Dicke model of 50 qubits

N = 50 qubits with Pauli matrices X, Y, Z couple to an untruncated mode through q = a + a† and y = ΣXᵢ/√N. In units of a's quantum,
H = a†a + 0.5ΣZᵢ + 0.6qy.
Enclose the ground energy E over all spin sectors, and ⟨q²⟩.

Bounds are rounded outwards (lower ones down, upper ones up), and product states' energies are rounded up. Gaps come from the printed numbers.

With |A|² = A†A, a†a = |a − a†|²/4 + q²/4 − 1/2, so the commuting coordinates x = (q, y) have the potential xᵀKx/4, with K = [1, 1.2; 1.2, 0]. The qubits' splitting is Δ = 1. If their total spin were an oscillator (Holstein–Primakoff), the squared frequencies would be the eigenvalues of diag(1, 1)(K + diag(0, 1)), so z² − 2z − 0.44 = 0 and z ≈ −0.200, 2.20. A negative root means that ⟨X⟩ = 0 is unstable at large N, so there is no estimate. A product state with ⟨X⟩ = 0.72, and each mode in its best Gaussian state, gives E ≤ −26.6805. Ritz's method on 3321 permutation-symmetric states about ⟨X⟩ = 0 gives E ≤ −26.7689, a gain of C ≈ 0.0884.

From below, subtract |A|²/4 for one operator A on each mode and each qubit, as if the ground state were a Gaussian in x.
For a: A = (a − a†) + 0.818q + 0.971y. Its commutator leaves (0.818 − 1)/2 = −0.091.
For a qubit: A = −icY + 1.201(X − y/√50) + (0.575q + 0.706y)/√50. Its own X has the weight 1.201 + (0.706 − 1.201)/50 = 1.1911, so c = 1/1.1911 ≈ 0.83956 makes the commutator supply 0.5Z. In the sum over the group, Σ(X − y/√N)² = N − y² and its cross terms cancel, so the group costs 50(c² + 1.201²)/4 ≤ 26.8408.
Let W's rows be the linear forms in x that end each A. What is left of K is
K + diag(0, 1.201²) − WᵀW = [0.000251, −0.000228; −0.000228, 0.001124].
That is positive semidefinite, with the nonzero pivots 2.5e-4, 9.2e-4, so E ≥ −0.091 − 26.8408 = −26.9318.

With more digits, and with parts of W left out:
restriction | lower bound | gap/C | time
no x in the mode's A (adiabatic) | −27.181 | 4.7 | 20 ms
W diagonal | −27.528 | 8.6 | 20 ms
no q in the qubits' A | −27.035 | 3.0 | 10 ms
no y in the mode's A | −27.174 | 4.6 | 10 ms
no restriction | −26.9187 | 1.7 | 10 ms

Re-optimized squares give H + 0.05q² ≥ −25.6409 and H − 0.01q² ≥ −27.3242. Subtracting E ≤ −26.7689 and dividing shows 22.56 ≤ ⟨q²⟩ ≤ 55.53 in the ground state, where a's vacuum has 1.

With one thing changed, and C taken afresh in each row:
change | product state's ⟨X⟩ | its energy | oscillator estimate | E | gap/C
mode–qubit couplings × 0.25 | 0 | −25.0000000 | −25.0115823 | [−25.0115786, −25.0115765] | 1.8e-4
× 0.5 | 0 | −25.000000 | −25.051317 | [−25.051213, −25.051168] | 8.8e-4
× 0.75 | 0 | −25.0000 | −25.1527 | [−25.1507, −25.1494] | 0.0087
× 1.5 | 0.951 | −44.358 | unstable | [−44.492, −44.376] | 6.4
× 2 | 0.985 | −74.1700 | unstable | [−74.2513, −74.1766] | 11
each N × 4 | 0.72 | −106.722 | unstable | [−106.961, −106.808] | 1.8
each N × 20 | 0.72 | −533.611 | unstable | [−533.850, −533.697] | 1.8